A moment bootstrap for the Kondo lattice model on the two-leg ladder at n = 5/6

Spin-½ electrons move on an infinite one-dimensional lattice with sites A and B in each cell. Each site i also has a localized spin ½, labelled i′. Each cell's bonds, with the far end's cell offset in brackets, are of two types:
  α (legs): A–A(1), B–B(1), with t = 1
  β (rungs): A–B, with t = 0.7
Each site has three bonds.

  H = −Σ_bonds t T_ij + Σ_sites J_K S_i·S_i′,

with T_ij = Σ_σ (c†_iσ c_jσ + h.c.), n_i = n_i↑ + n_i↓ and S_i the spin at i. Here J_K = 0.5. There are n = 5/6 electrons per site, or 5/3 per cell, and e is the ground-state energy per site. Which families of operators raise the lower bound on e most?

Bounds on e are rounded outwards (lower ones down, upper ones up). Gaps and percentages come from the rounded bounds.

For any operators O_a, the matrix ⟨O_a† O_b⟩ is positive semidefinite. The expectation values (moments) of a ground state averaged over the symmetries of H obey this. So the least energy of all symmetric moments that do, and that have the given density, is a lower bound, which a sum of squares certifies. Sites are named by position, so B1 is site B of cell 1. The equation of motion
  [c↑(A1), H] = −[c↑(A0) + c↑(A2)] − 0.7 c↑(B1) + 0.25(S(A1′)·σ c(A1))↑
suggests which O to try, with σ the Pauli matrices.

Positive density matrices on single bonds, kept throughout, give e ≥ −2.29942. At that optimum the amplitudes g = ⟨c†_i↑ c_j↑⟩ around the unprimed orbital of a site have Σg² = 3 × 0.415² ≈ 0.517, above Pauli's limit ⟨n↑⟩(1 − ⟨n↑⟩) = 0.417 × 0.583 ≈ 0.243. Operators are taken from windows: those of radius 0 to 3, counted in bonds, around the site A0 hold 1, 4, 8 and 12 sites. Taking as O every c_i and c†_i in the largest window gives −1.56744. That optimum has Σg² = 2 × 0.295² + 0.122² ≈ 0.189. The orbital is empty, spin up, spin down or doubly occupied with probabilities 0.252, 0.331, 0.331 and 0.086, for which Cauchy–Schwarz allows 0.331(√0.252 + √0.086)² ≈ 0.209. Adding b_iσ = (2n_i,−σ − 1)c_iσ and S_i′ c_i gives −1.38644. With windows of radius 0, 1, 2 and 3 this bound is −2.29942, −1.57272, −1.43282 and −1.38644.

Upper bounds come from trial states. Uncorrelated sites, filled at random so as to minimize just the on-site terms, have energy −0.3125. A Fermi sea among frozen local spins (hardly any net spin) gives e ≤ −1.31668. Matrix-product states of bond dimension 16, 40 and 100 give e ≤ −1.19209, −1.28858 and −1.31321. A gap is the distance from a lower bound to −1.31668, relative to the energy −0.3125 + 1.31668 = 1.00418 gained over the uncorrelated sites.

Each round now tries every remaining family and keeps the best. One-site operators fill the window of radius 2, and the others that of radius 1, which has 3 bonds. Here a pair i, j is a bond; a triple i, j, k is any three connected sites; l is two bonds from i; ñ_i = n_i − 1. Adjoints and all spin components are included, and an index may be primed. A ground state also has ⟨[H, O]⟩ = 0, which is tried for number-conserving O of low degree whose equation needs no new moments. Each entry is the rise of the rounded lower bound, in percent of the distance 0.06976 from −1.38644 to the upper bound, and 0 stands for anything under 0.05.
family | new moments at first | round 1 | round 2 | round 3 | round 4
{n_i, n_i², S_i S_i′, S_i, c†_i c_j} | 108 | 0 | 0 | 0 | 0
{c_i c_i, c_i c_j} | 16 | 0 | 0 | 0 | 0
ñ_i c_j | 62 | 0 | 0 | 0 | 0
S_i c_j | 178 | 1.6 | kept | kept | kept
c†_i c_j c_j | 61 | 0 | 0 | 0 | 0
S_i S_j | 32 | 0 | 0 | 0 | 0
{c†_i b_j, b†_i b_j} | 26 | 0 | 0 | 0 | 0
S_i b_j | 178 | 0 | 0.1 | 0.2 | kept
c†_i c_j c_k | 356 | 0 | 0 | 0 | 0
ñ_i c_l | 75 | 0 | 0 | 0 | 0
S_i c_l | 200 | 0.9 | 1.1 | kept | kept
S_i S_l | 42 | 0 | 0 | 0.2 | 0.1
⟨[H, O]⟩ = 0 | 0 | no equations | 0 | 0 | 0.1

In the ladder each row adds to those above it. The last columns are some uncertified means at one optimum. Sums and limits use their unrounded values.
added | moments | largest matrix | seconds for this solve alone | lower bound | gap | S_i·S_i′ | T_ij on α | T_ij on β | Σg² | its Cauchy–Schwarz limit
bonds only | 69 | 10 | <0.1 | −2.29942 | 98% | −0.115 | 1.661 | 1.661 | 0.517 | 0.243
c_i | 79 | 12 | <0.1 | −1.56744 | 25% | −0.429 | 1.181 | 0.490 | 0.189 | 0.209
{b_i, S_i′ c_i} | 139 | 36 | 0.1 | −1.38644 | 6.9% | −0.115 | 1.197 | 0.376 | 0.188 | 0.242
S_i c_j | 317 | 48 | 0.2 | −1.38530 | 6.8% | −0.110 | 1.197 | 0.380 | 0.188 | 0.242
S_i c_l | 526 | 60 | 0.4 | −1.38454 | 6.8% | −0.107 | 1.200 | 0.374 | 0.189 | 0.242
S_i b_j | 776 | 72 | 0.6 | −1.38441 | 6.7% | −0.106 | 1.200 | 0.375 | 0.189 | 0.243
S_i S_l | 812 | 72 | 2 | −1.38431 | 6.7% | −0.106 | 1.201 | 0.374 | 0.189 | 0.243
all the others at once | 1792 | 108 | 6 | −1.38406 | 6.7% | −0.108 | 1.199 | 0.374 | 0.188 | 0.243
A spin with three neighbours has Σ_j S_i·S_j ≥ −1.25. In the row 'bonds only', the unprimed orbital of a site holds a spin with probability 0.503, which allows −0.629, yet the sum is −0.748. The later rows respect this to 0.01 on that orbital.

From the bound −1.38431 after round 4, leaving out c_i costs 0.18945; {b_i, S_i′ c_i} costs 0.13928; S_i c_j costs 0.00124; S_i c_l costs 0.00095; S_i b_j costs 0.00012; S_i S_l costs 0.00010.

The gap 0.06738 of the best bound splits among the terms of H by the difference of their uncertified means:
term | coefficient per site | mean in the bound | in the best trial state | part of the gap
S_i·S_i′ | 0.5 | −0.108 | −0.021 | 0.044
T_ij on α bonds | −1 | 1.199 | 1.141 | 0.058
T_ij on β bonds | −0.35 | 0.374 | 0.473 | −0.035

Result: −1.38406 ≤ e ≤ −1.31668, a gap of 6.7%.